How small can Th⁶⁹⁺ be?

Th⁶⁹⁺ (scandium-like thorium) has 21 electrons and a fixed nucleus, with H = Σᵢ(−½∇ᵢ² − 90/rᵢ) + W (continuum, nonrelativistic, atomic units), where W sums 1/rᵢⱼ over 210 pairs. What do bounds on energies prove about ⟨Σrᵢ⟩, ⟨Σrᵢ²⟩ and ⟨Σ1/rᵢ²⟩ in an exact ground state, of energy E?

Bounds are rounded outwards (lower ones down, upper ones up), as are the two percentages that pin ⟨Σ1/rᵢ²⟩. The gap and percentages come from the printed numbers.

The Hartree–Fock determinant [Ar] 3d³ ⁴F gives E ≤ −19160. So for an observable A and any number t, a lower bound L on H + tA gives, in the ground state, t⟨A⟩ ≥ L − E ≥ L + 19160. Smearing the 21 electrons to Gaussians of width s lowers their repulsion, and their difference from a screening charge (charges q shaped like exp(−r²/a²)) has a positive Coulomb energy. Dropping that square gives Onsager's inequality W ≥ Σᵢu(rᵢ) − D, with u(r) = maxₛ[Σq erf(r/√(a² + s²))/r − 1/(√(2π)s)] and D = ΣΣqq′/√(π(a² + a′²)). That leaves independent electrons, whose lowest levels we add up. At t = 0, (q, a) = (1.9, 0.017), (6.9, 0.049), (12.2, 0.14) gives D ≤ 2007.55 (the unrounded sum of self-energies near 84.7, 388, 424 and cross terms near 285, 185, 640). At a few radii, with one term for each Gaussian and the smeared electron's self-energy last, adding the terms as rounded:

r | best s | u(r) | screened charge 90 − ru
0.01 | 0.012 | 96 + 152 + 98 − 33 = 313 | 86.9
0.02 | 0.014 | 76 + 145 + 97 − 28 = 290 | 84.2
0.05 | 0.024 | 37.4 + 111.1 + 93.1 − 16.6 = 225.0 | 78.8
0.1 | 0.042 | 19.0 + 67.0 + 81.3 − 9.5 = 157.8 | 74.2
0.2 | 0.079 | 9.5 + 34.4 + 56.2 − 5.0 = 95.1 | 71.0

Lower bounds on the filled levels of −½∇² − 90/r + u are 1s² −3753.22, 2s² −810.31, 2p⁶ −793.39, 3s² −324.14, 3p⁶ −316.93, 3d³ −304.64, so E ≥ −17351.18 − 2007.55 ≥ −19359. That gap, 199 or 1.0% of the upper bound's size, gets divided by t, so t can't be small, while a large t distorts the atom.

The virial theorem puts the kinetic energy at T ≤ 19359. Hardy's inequality gives ⟨Σ1/rᵢ²⟩ ≤ 8T ≤ 154872. Filling oscillator shells, 2 × 1.5 + 6 × 2.5 + 12 × 3.5 + 1 × 4.5 = 64.5, gives ⟨Σrᵢ²⟩ ≥ 64.5²/2T ≥ 0.107. Filling hydrogenic ones gives ⟨Σ1/rᵢ⟩ ≤ 2√((2/2 + 8/8 + 11/18)T) ≤ 450, so ⟨Σrᵢ⟩ ≥ 21²/450 ≥ 0.98. Adding tA to the one-electron potential, and refitting the screening, gives, around the best t:

A | t | L | ⟨A⟩
Σ1/rᵢ² | −0.015 | −20031 | ≤ 58067
Σ1/rᵢ² | −0.03 | −20809 | ≤ 54967
Σ1/rᵢ² | −0.07 | −23762 | ≤ 65743
Σ1/rᵢ² | 0.02 | −18588 | ≥ 28600
Σ1/rᵢ² | 0.05 | −17624 | ≥ 30720
Σ1/rᵢ² | 0.1 | −16382 | ≥ 27780
Σrᵢ | 500 | −18307 | ≥ 1.70
Σrᵢ | 1000 | −17365 | ≥ 1.79
Σrᵢ | 2000 | −15640 | ≥ 1.76
Σrᵢ² | 1500 | −18910 | ≥ 0.166
Σrᵢ² | 3000 | −18548 | ≥ 0.204
Σrᵢ² | 7000 | −17771 | ≥ 0.198

With the term 3000r², (q, a) = (1.8, 0.017), (7.2, 0.054), (11.9, 0.11) gives D ≤ 2237.03 and, per electron, the lower bounds 1s² −3739.77, 2s² −779.33, 2p⁶ −766.38, 3d¹⁰ −243.46, 3p −239.14, so H + tA ≥ −16310.22 − 2237.03 ≥ −18548. Hence ⟨Σrᵢ²⟩ ≥ (−18548 + 19160)/3000 ≥ 0.204. Compared with t = 0, this filling has 7 more in 3d, with 2 fewer in 3s and 5 fewer in 3p.

With the term 1000r, (q, a) = (1.9, 0.017), (7.8, 0.055), (11.2, 0.11) gives D ≤ 2288.71 and, per electron, the lower bounds 1s² −3717.56, 2s² −724.73, 2p⁶ −717.66, 3d¹⁰ −171.91, 3p −165.92, so H + tA ≥ −15075.56 − 2288.71 ≥ −17365. Hence ⟨Σrᵢ⟩ ≥ (−17365 + 19160)/1000 ≥ 1.79.

The term −0.03/r² lowers the effective l of s states to √(¼ − 0.06) − ½ = −0.064. Then (q, a) = (1.8, 0.015), (6.5, 0.047), (12.4, 0.13) gives D ≤ 2034.63 and, per electron, the lower bounds 1s² −4317.19, 2s² −871.32, 2p⁶ −810.69, 3s² −340.29, 3p⁶ −321.79, 3d³ −307.20, so H + tA ≥ −18774.08 − 2034.63 ≥ −20809. Hence ⟨Σ1/rᵢ²⟩ ≤ (−20809 + 19160)/(−0.03) ≤ 54967.

For comparison, per electron in the determinant's (not canonical) orbitals:

subshell | ⟨1/r²⟩ | ⟨r⟩ | ⟨r²⟩
1s | 16036 | 0.0168 | 0.000377
2s | 1842 | 0.0698 | 0.00570
2p | 613 | 0.0589 | 0.00418
3s | 480 | 0.166 | 0.0312
3p | 159 | 0.157 | 0.0282
3d | 92.9 | 0.134 | 0.0208
sum over all 21 | 41627 | 2.20 | 0.331

So ⟨Σ1/rᵢ²⟩, of which 1s supplies 77%, is pinned between 73% and 133% of the determinant's value. The bound on ⟨Σrᵢ⟩ reaches 81% (from T alone, 45%), and that on ⟨Σrᵢ²⟩, of which 3p supplies 51%, reaches 62% (from T alone, 32%). Neither gets an upper bound, since for t < 0 the energy is unbounded below.